A sum of squares for the XXZ model on a square

Each site has a spin ½ with Pauli matrices X, Y, Z, and a string is a product of these. Enclose the lowest eigenvalue E₀ of
  (a) H = X₁X₂ + Y₁Y₂ + X₁X₄ + Y₁Y₄ + X₂X₃ + Y₂Y₃ + X₃X₄ + Y₃Y₄ + Z₁Z₂ + Z₁Z₄ + Z₂Z₃ + Z₃Z₄
  (b) H = −X₁X₂ − Y₁Y₂ − X₁X₄ − Y₁Y₄ − X₂X₃ − Y₂Y₃ − X₃X₄ − Y₃Y₄ + 3Z₁Z₂ + 3Z₁Z₄ + 3Z₂Z₃ + 3Z₃Z₄
  (c) H = X₁X₂ + Y₁Y₂ + X₁X₄ + Y₁Y₄ + X₂X₃ + Y₂Y₃ + X₃X₄ + Y₃Y₄ − 3Z₁Z₂ − 3Z₁Z₄ − 3Z₂Z₃ − 3Z₃Z₄

Bounds are rounded outwards (lower ones down, upper ones up). Percentages come from the rounded numbers as printed.

(a) Giving each term its own lowest eigenvalue, E₀ ≥ −12. The aim is to write the energy as a constant plus squares A†A, whose means cannot be negative. H is unchanged by the site permutations (1 2 3 4) and (1 3). Average the ground state over the group that these generate, and write ≃ between operators that then have equal means. Then H ≃ 4X₁X₂ + 4Y₁Y₂ + 4Z₁Z₂. In A†A, two strings with real coefficients leave a cross term only if they commute, and a relative factor i reverses that. Take
  A₁ = 4 + 2X₂X₃ + 3Y₃Y₄ + 2Z₂Z₃
    A₁² = 33 + 16X₂X₃ + 24Y₃Y₄ + 16Z₂Z₃ − 8Y₂Y₃ ≃ 33 + 16X₁X₂ + 16Y₁Y₂ + 16Z₁Z₂
Let W = A₁², and compare it with the energy term by term:
operator | coefficient in W | in 4H
X₁X₂ | 16 | 16
Y₁Y₂ | 16 | 16
Z₁Z₂ | 16 | 16
1 | 33 | 0
So 4H ≃ W − 33. As ⟨W⟩ ≥ 0, E₀ ≥ −33/4 = −8.25.

For an upper bound, start from the state with X₂X₃ = Z₂Z₃ = X₁X₄ = Y₁Y₄ = −1. With c = cos θ and s = sin θ, U = exp(iθG/2) has U†PU = cP + i·sPG if P anticommutes with G. Apply U in turn for
  G = Y₁Z₂X₃, c₁ = 15/17, s₁ = −8/17
  G = Y₁X₃Z₄, c₂ = 4/5, s₂ = 3/5
  G = X₂Y₃Z₄, c₃ = 12/13, s₃ = 5/13
Only products of the fixed strings have nonzero means in the starting state, so ⟨X₁X₂⟩ = ⟨X₃X₄⟩ = −s₂ = −3/5, ⟨Y₁Y₂⟩ = ⟨Y₃Y₄⟩ = s₁c₃ − c₁s₂s₃ = −141/221, ⟨X₁X₄⟩ = ⟨X₂X₃⟩ = −c₁c₃ − s₁s₂s₃ = −12/17, ⟨Y₁Y₄⟩ = ⟨Y₂Y₃⟩ = −c₂c₃ = −48/65, ⟨Z₁Z₂⟩ = ⟨Z₃Z₄⟩ = s₁s₂c₃ − c₁s₃ = −3/5, ⟨Z₁Z₄⟩ = ⟨Z₂Z₃⟩ = −c₁c₂ = −12/17. This gives ⟨H⟩ = −3/5 − 141/221 − 12/17 − 48/65 − 12/17 − 48/65 − 3/5 − 141/221 − 3/5 − 12/17 − 12/17 − 3/5 = −678/85 ≤ −7.9764.

Hence −8.25 ≤ E₀ ≤ −7.9764, a gap of 3.4% of the trial energy's depth below the spectrum's mean (at 0). Numerically (uncertified) E₀ ≈ −8.0000, so the lower bound has 91% of the slack.

(b) Term by term, E₀ ≥ −20. Average as before. Then H ≃ −4X₁X₂ − 4Y₁Y₂ + 12Z₁Z₂. Take
  A₁ = Z₁Y₂X₄ − 4Z₁Y₃X₄ − 3Z₂Y₃X₄ + iY₁Y₃
    A₁†A₁ = 27 − 8Y₂Y₃ + 2X₁Y₂Y₃X₄ + 24Z₁Z₂ − 8X₁X₄ ≃ 27 − 8Y₁Y₂ + 2Y₁Y₂X₃X₄ + 24Z₁Z₂ − 8X₁X₂
Let W = A₁†A₁:
operator | in W | in 2H
X₁X₂ | −8 | −8
Y₁Y₂ | −8 | −8
Z₁Z₂ | 24 | 24
Y₁Y₂X₃X₄ | 2 | 0
1 | 27 | 0
So 2H ≃ W − 27 − 2Y₁Y₂X₃X₄. As ⟨W⟩ ≥ 0 and no string's mean exceeds 1 in size, E₀ ≥ (−27 − 2)/2 = −29/2 = −14.5.

For an upper bound, start from the uniform mixture with Z₁Z₂ = Z₂Z₃ = Z₁Z₄ = −1. Apply U in turn for
  G = Z₂Y₃X₄, c₁ = 24/25, s₁ = 7/25
  G = Y₁Z₂X₄, c₂ = 24/25, s₂ = 7/25
  G = X₁Y₂Z₄, c₃ = 24/25, s₃ = −7/25
  G = Z₁X₂Y₃, c₄ = 24/25, s₄ = −7/25
Then ⟨X₁X₂⟩ = −c₁c₂s₃c₄ = 96768/390625, ⟨Y₁Y₂⟩ = −c₁s₃ = 168/625, ⟨X₁X₄⟩ = s₂c₃c₄ − s₁s₃s₄ = 3689/15625, ⟨Y₁Y₄⟩ = c₁s₂c₄ = 4032/15625, ⟨X₂X₃⟩ = −c₁c₂c₃s₄ = 96768/390625, ⟨Y₂Y₃⟩ = −c₂s₄ = 168/625, ⟨X₃X₄⟩ = s₁c₃c₄ − s₂s₃s₄ = 3689/15625, ⟨Y₃Y₄⟩ = s₁c₂c₃ = 4032/15625, ⟨Z₁Z₂⟩ = ⟨Z₃Z₄⟩ = −c₂c₄ = −576/625, ⟨Z₁Z₄⟩ = ⟨Z₂Z₃⟩ = −c₁c₃ = −576/625. This gives ⟨H⟩ = −96768/390625 − 168/625 − 3689/15625 − 4032/15625 − 96768/390625 − 168/625 − 3689/15625 − 4032/15625 + 3·(−576/625) + 3·(−576/625) + 3·(−576/625) + 3·(−576/625) ≤ −13.0805.

Hence −14.5 ≤ E₀ ≤ −13.0805, a gap of 11% of the trial energy's depth below the spectrum's mean (at 0). Numerically E₀ ≈ −14.2462, so the upper bound has 82% of the slack.

(c) Term by term, E₀ ≥ −20. Average as before. Then H ≃ 4X₁X₂ + 4Y₁Y₂ − 12Z₁Z₂. Take
  A₁ = Z₄ − Z₃ − iY₃X₄ + iX₃Y₄
    A₁†A₁ = 4 − 4Z₃Z₄ + 4Y₃Y₄ + 4X₃X₄ ≃ 4 − 4Z₁Z₂ + 4Y₁Y₂ + 4X₁X₂
Let W = A₁†A₁:
operator | in W | in H
X₁X₂ | 4 | 4
Y₁Y₂ | 4 | 4
Z₁Z₂ | −4 | −12
1 | 4 | 0
So H ≃ W − 4 − 8Z₁Z₂. Thus E₀ ≥ (−4 − 8) = −12.

For an upper bound, take the uniform mixture with Z₁Z₂ = Z₂Z₃ = Z₁Z₄ = 1. Only products of the fixed strings have nonzero means, so ⟨X₁X₂⟩ = ⟨Y₁Y₂⟩ = ⟨X₁X₄⟩ = ⟨Y₁Y₄⟩ = ⟨X₂X₃⟩ = ⟨Y₂Y₃⟩ = ⟨X₃X₄⟩ = ⟨Y₃Y₄⟩ = 0, ⟨Z₃Z₄⟩ = 1. This gives ⟨H⟩ = −3 − 3 − 3 − 3 = −12. The bounds meet, so E₀ = −12.